Quantum Max Cut on a graph with 9 vertices and 12 edges, with weights

On 9 qubits, hᵢⱼ = (1 − SWAPᵢⱼ)/2 projects on a singlet. Bound the top eigenvalue λ of Σ w hᵢⱼ over the 12 edges:
w = 3 on 2–3, 2–9, 3–9
w = 2 on 1–2, 3–4, 5–6, 5–7, 6–7, 8–9
w = 1 on 1–6, 4–5, 7–8

Bounds are rounded outwards (lower ones down, upper ones up). Percentages come from the printed bounds, and the share of λ that the matching achieves is rounded down.

Any state's score bounds λ from below. A maximum cut, {1,3,5,7,9} | {2,4,6,8}, misses 3–9, 5–7, and scores 19/2 as a product state. Singlets on the matching 1–6, 2–3, 5–7, 8–9 leave 1/4 on the other edges, and score 8 + 16/4 = 12.

From above, a star of d edges has Σh ≤ (d+1)/2, so the positive parts of 2⟨h⟩ − 1 form a fractional matching. Its dual, yᵢ + yⱼ ≥ w with y = 2 on {2,9} and 1 on {3…7} (0 elsewhere), gives λ ≤ (24 + 9)/2 = 16.5.

Squares of Hermitian operators are nonnegative, and expand by h² = h and {hᵢⱼ, hᵢₖ} = (hᵢⱼ + hᵢₖ − hⱼₖ)/2. Images are under the 6 symmetries generated by (3 9)(4 8)(5 7) and (1 4)(2 3)(5 6).
  (4 − 3h₁₂ − 2h₁₆)² = 16 − 12h₁₂ − 9h₁₆ − 3h₂₆, weight 24, 3 images
  (9 − 6h₁₂ − 4(h₂₃ + h₂₉))² = 81 − 48h₁₂ − 36(h₂₃ + h₂₉) − 12(h₁₃ + h₁₉) − 8h₃₉, weight 3, 3 images
  (3 − 2(h₂₃ + h₂₉ + h₃₉))² = 9 − 6(h₂₃ + h₂₉ + h₃₉), weight 68
  (3 − 2(h₅₆ + h₅₇ + h₆₇))² = 9 − 6(h₅₆ + h₅₇ + h₆₇), weight 72
The weighted sum is ≥ 0, with constant 3×24×16 + 3×3×81 + 68×9 + 72×9 = 3141. Dropping non-edges, each coefficient of −h should reach 216w:
  1–2, 3–4, 8–9: 24×12 + 3×48 = 432
  1–6, 4–5, 7–8: 24×9 = 216
  2–3, 2–9, 3–9: 2×3×36 + 3×8 + 68×6 = 648
  5–6, 5–7, 6–7: 72×6 = 432
So λ ≤ 3141/216 < 14.5417.

Diagonalization certifies 13.3927 ≤ λ ≤ 13.3928. Measured from the lower end, the stars are 23% off and these squares 8.6%. At level k of a hierarchy, a semidefinite program finds the best sum of squares of degree-k polynomials in Paulis or swaps:
  Pauli level 1 (9 moments): λ ≤ 18.3751, 37% off
  swap level 1 (81 moments): λ ≤ 13.9284, 4.0% off
  Pauli level 2 (81 moments, 0.1 s): λ ≤ 13.6799, 2.1% off
  swap level 1 plus products of two edges (215 moments, 0.2 s): λ ≤ 13.4091, 0.12% off

Uncertified ⟨h⟩ at swap level 1 (in brackets, one of several top eigenstates, symmetrized), for one edge of each symmetry class: 0.79 (0.81) on 1–2, 0.63 (0.51) on 1–6, 0.48 (0.45) on 2–3, 0.50 (0.49) on 5–6. The relaxation puts 12.157 on the 36 pairs within {1…9}, where a total spin ≥ 1/2 allows (9 − 1)(9 + 3)/8 = 12. That constraint alone gives 13.8991, closing 5% of the gap.

Total spin 9/2 scores 0. For each lower total spin S, the top eigenvalue, and its bound from swap level 1 with ⟨hS²⟩ = S(S+1)⟨h⟩ imposed:
  S = 7/2, irrep [8,1], dimension 9 − 1 = 8: x/2 ≈ 5.742, where x³ − 21x² + 126x − 192 = 0; bound 5.760
  S = 5/2, irrep [7,2], dimension 36 − 9 = 27: 9.369; bound 9.903
  S = 3/2, irrep [6,3], dimension 84 − 36 = 48: 12.041; bound 12.597
  S = 1/2, irrep [5,4], dimension 126 − 84 = 42: 13.393; bound 13.856
Only S = 1/2 has a bound reaching λ.

By the printed squares alone, the matching achieves 12/14.5417 ≥ 82.5% of λ.